The Neumann gap of a polyomino of 24 squares

· · · · · · · A · ·
· · · B C · D E F G
· · · · H I J · K ·
L · M N O P Q · · ·
R S T U · · V W · ·
· · X · · · · · · ·

With ∂ψ/∂n = 0 on the boundary of these 24 unit squares, the continuum −∇² has λ₁ = 0. Bound λ₂. Refine the bounds with high-order elements.

Bounds are rounded outwards (lower ones down, upper ones up). Widths come from the printed bounds.

Let m be the mean of ψ on a square. Over adjacent pairs, Σ(m − m′)² ≤ ∫|∇ψ|², and the variance within the squares is at most ∫|∇ψ|²/π². Adding the variances between and within them gives 1/λ₂ ≤ 1/a + 1/π², where a is the gap of the squares' graph Laplacian.

Dropping HO, JQ and TU leaves a tree. Join every pair of squares by its path. By Cauchy–Schwarz, 24/a is at most the largest total length of the paths through one link.

link | smaller side | sizes | each side's summed distances to it | total length
IP | ABCDEFGHIJK | 11, 13 | 30, 42 | 11×13 + 13×30 + 11×42 = 995
OP | LMNORSTUX | 9, 15 | 27, 47 | 9×15 + 15×27 + 9×47 = 963
NO | LMNRSTUX | 8, 16 | 19, 62 | 8×16 + 16×19 + 8×62 = 928
IJ | ADEFGJK | 7, 17 | 17, 61 | 7×17 + 17×17 + 7×61 = 835
MN | LMRSTX | 6, 18 | 12, 79 | 6×18 + 18×12 + 6×79 = 798
DJ | ADEFGK | 6, 18 | 11, 78 | 6×18 + 18×11 + 6×78 = 774
MT | LRSTX | 5, 19 | 7, 97 | 5×19 + 19×7 + 5×97 = 713
DE | AEFGK | 5, 19 | 6, 96 | 5×19 + 19×6 + 5×96 = 689
ST | LRS | 3, 21 | 3, 117 | 3×21 + 21×3 + 3×117 = 477
EF | FGK | 3, 21 | 2, 116 | 3×21 + 21×2 + 3×116 = 453
HI | BCH | 3, 21 | 3, 79 | 3×21 + 21×3 + 3×79 = 363
PQ | QVW | 3, 21 | 3, 77 | 3×21 + 21×3 + 3×77 = 357
RS | LR | 2, 22 | 1, 138 | 2×22 + 22×1 + 2×138 = 342
CH | BC | 2, 22 | 1, 100 | 2×22 + 22×1 + 2×100 = 266
QV | VW | 2, 22 | 1, 98 | 2×22 + 22×1 + 2×98 = 262
LR | L | 1, 23 | 0, 160 | 23 + 160 = 183
FG | G | 1, 23 | 0, 138 | 23 + 138 = 161
FK | K | 1, 23 | 0, 138 | 23 + 138 = 161
BC | B | 1, 23 | 0, 122 | 23 + 122 = 145
TX | X | 1, 23 | 0, 122 | 23 + 122 = 145
AE | A | 1, 23 | 0, 120 | 23 + 120 = 143
VW | W | 1, 23 | 0, 120 | 23 + 120 = 143
NU | U | 1, 23 | 0, 96 | 23 + 96 = 119

So a ≥ 24/995 and λ₂ ≥ 0.0240. The full Laplacian has the diagonal (1, 1, 2, 2, 3, 3, 1, 3, 3, 3, 1, 1, 2, 3, 3, 3, 3, 2, 2, 4, 2, 2, 1, 1). With 0.0521 taken off it, the pivots are 0.948, 0.948, 0.893, 1.95, 1.38, 2.22, 0.498, 1.83, 2.40, 1.71, 0.032, 0.948, 1.95, 2.43, 1.78, 1.16, −2.18, 0.893, 0.828, 2.12, 0.847, 2.23, 0.500, 0.0015. Only Q's is negative, so a > 0.0521 and λ₂ ≥ 0.0518. From above, try a bilinear ψ with these corner values:

  ·   ·   ·   ·   ·   ·   · −16 −15   ·   ·
  ·   ·   ·   0   0   0 −11 −14 −16 −19 −20
  ·   ·   ·   0   0  −1  −7 −11 −18 −19 −20
 21  21  13  11   4   0  −4  −6 −19 −19   ·
 21  20  15  12   8   0  −4  −5  −5   ·   ·
 20  19  16  14  12   ·  −5  −5  −5   ·   ·
  ·   ·  15  16   ·   ·   ·   ·   ·   ·   ·

Summed from A to X, ∫|∇ψ|² = (12 + 0 + 4 + 148 + 148 + 34 + 6 + 84 + 178 + 154 + 4 + 4 + 52 + 228 + 256 + 96 + 16 + 12 + 100 + 52 + 112 + 4 + 0 + 12)/6 = 286, ∫ψ² = (8376 + 0 + 4 + 4234 + 7900 + 11680 + 13692 + 60 + 412 + 1840 + 12658 + 15502 + 5878 + 2868 + 448 + 192 + 820 + 14406 + 11074 + 7336 + 4816 + 814 + 900 + 8376)/36 = 22381/6 and ∫ψ = 3/4. Without its mean, ψ gives λ₂ ≤ 0.0767. On triangles of diameter h, Crouzeix–Raviart elements with Liu's correction, and conforming linear ones, give these lower and upper bounds:

h | edges | lower | upper | width/upper | time
1 | 166 | 0.0590 | 0.0775 | 24% | 9 ms
1/2 | 620 | 0.0635 | 0.0711 | 11% | 20 ms
1/4 | 2392 | 0.0656 | 0.0686 | 4.4% | 40 ms
1/8 | 9392 | 0.0664 | 0.0677 | 1.9% | 0.3 s (also bounding λ₃ to λ₆)

The finest mesh also proves λ₃ ≥ ρ = 0.157. For a normalized trial state u of energy Λ < ρ and a field σ with div σ = −Λu and σ·n = 0 on the walls, let η² = ∫|σ − ∇u|². Lehmann–Goerisch gives 1/λ₂ ≤ 1/Λ + ρη²/(Λ²(ρ − Λ)).

degree | triangles | η² | lower | upper Λ | width/upper | time
2 | 96 | 0.0024 | 0.0647 | 0.0688 | 6.0% | 20 ms
3 | 480, graded | 2.95×10⁻⁵ | 0.067026 | 0.0670781 | 0.078% | 50 ms
4 | 864, graded | 8.3×10⁻⁷ | 0.0670558 | 0.06705731 | 0.0023% | 0.2 s